A stack of four layers of electrons and holes

Fermions with the Coulomb interaction fill parallel planes, each with density 1/(πr_s²) and a neutralizing background in that plane, with no tunnelling. In Hartree units, we bound the ground-state energy per particle, ε, for d = 20, 30 and 80.

Layer | Height z | Charge | r_s | Flavours | Principal masses
1 | 0 | −1 | 30 | 6 | 1, 2
2 | d | −1 | 50 | 6 | 1, 4
3 | 3d | 1 | 30 | 6 | 1, 5
4 | 4d | 1 | 80 | 1 | 1, 4

Bounds on ε are rounded outwards (lower ones down, upper ones up). Gaps and the trial's gain come from the printed numbers.

A layer with ν flavours has kinetic energy at least t = 1/(ν m r_s²), and its Fermi sea has the exchange energy −8/(3π√ν r_s), with m the masses' geometric mean and exchange reduced by the ellipse. From above, each layer is independently a sea, a polarized sea or a crystal (a polarized determinant of Gaussians on a triangular lattice). Let x be its share of the particles.

Layer | Share x | t | Exchange | Best state | Kinetic | Potential
1 | 1600/4001 | 0.000131 | −0.0115 | crystal | 0.00273 | −0.03470
2 | 576/4001 | 0.0000333 | −0.00673 | crystal | 0.00113 | −0.02119
3 | 1600/4001 | 0.0000828 | −0.0111 | crystal | 0.00219 | −0.03470
4 | 225/4001 | 0.0000781 | −0.0103 | crystal | 0.000512 | −0.01333
So Σxt = 0.00009 and ε ≤ −0.0293.

From below (Onsager, Lieb–Narnhofer), smear each charge of layer i, and its background, over a ball of radius Rᵢ, and let zᵢⱼ be the layers' distances. By Newton's theorem that can only lower repulsion, and leaves attraction alone if Rᵢ + Rⱼ ≤ zᵢⱼ. The smeared energy is positive, once the self-energies 3x/(5R) are added. A sheet's potential is −2πn|z|, so unsmearing the backgrounds costs xᵢ⟨|zᵢⱼ + h − h′| − zᵢⱼ⟩/r_s,j² for each ordered pair of layers, h and h′ being heights in their balls. Within a layer that's 18xR/(35r_s²). For hollow shells 3/5 and 18/35 become 1/2 and 2/3.

d = 20 | 1 | 2 | 3 | 4
R | 29.8 | 17.4 | 22.6 | 35.6
R/r_s | 0.99 | 0.35 | 0.75 | 0.45
self-energy | 0.00805 | 0.00496 | 0.01062 | 0.00095
own background | 0.00681 | 0.00052 | 0.00516 | 0.00016
Opposite charges about touch for 2–3 (17.4 + 22.6 ≤ 40). The overlap 1–2 (29.8 + 17.4 > 20) costs 0.00041 and 3–4 (22.6 + 35.6 > 20) costs 0.00034. So ε ≥ 0.00009 − 0.02458 − 0.01265 − 0.00075, which certifies −0.0379.

d = 30 | 1 | 2 | 3 | 4
R | 31 | 31 | 29 | 41
R/r_s | 1.0 | 0.62 | 0.97 | 0.51
self-energy | 0.00774 | 0.00279 | 0.00827 | 0.00082
own background | 0.00708 | 0.00092 | 0.00663 | 0.00019
Opposite charges about touch for 2–3 (31 + 29 ≤ 60). The overlap 1–2 (31 + 31 > 30) costs 0.00030 and 3–4 (29 + 41 > 30) costs 0.00022. So ε ≥ 0.00009 − 0.01962 − 0.01482 − 0.00052, which certifies −0.0349.

d = 80 | 1 | 2 | 3 | 4
R | 32 | 54 | 32 | 75
R/r_s | 1.1 | 1.1 | 1.1 | 0.94
self-energy | 0.00750 | 0.00160 | 0.00750 | 0.00045
own background | 0.00731 | 0.00160 | 0.00731 | 0.00034
The overlaps 1–2 and 3–4 together cost less than 0.00001. So ε ≥ 0.00009 − 0.01705 − 0.01656 − 0.00001, which certifies −0.0336.

ε ≥ | d = 20 | d = 30 | d = 80
equal shells | −0.0384 (R = 20) | −0.0363 (R = 26) | −0.0356 (R = 28)
unequal shells | −0.0380 | −0.0362 | −0.0349
unequal balls | −0.0379 | −0.0349 | −0.0336
best gap/0.0294, the trial's gain over Σxt | 29% | 19% | 15%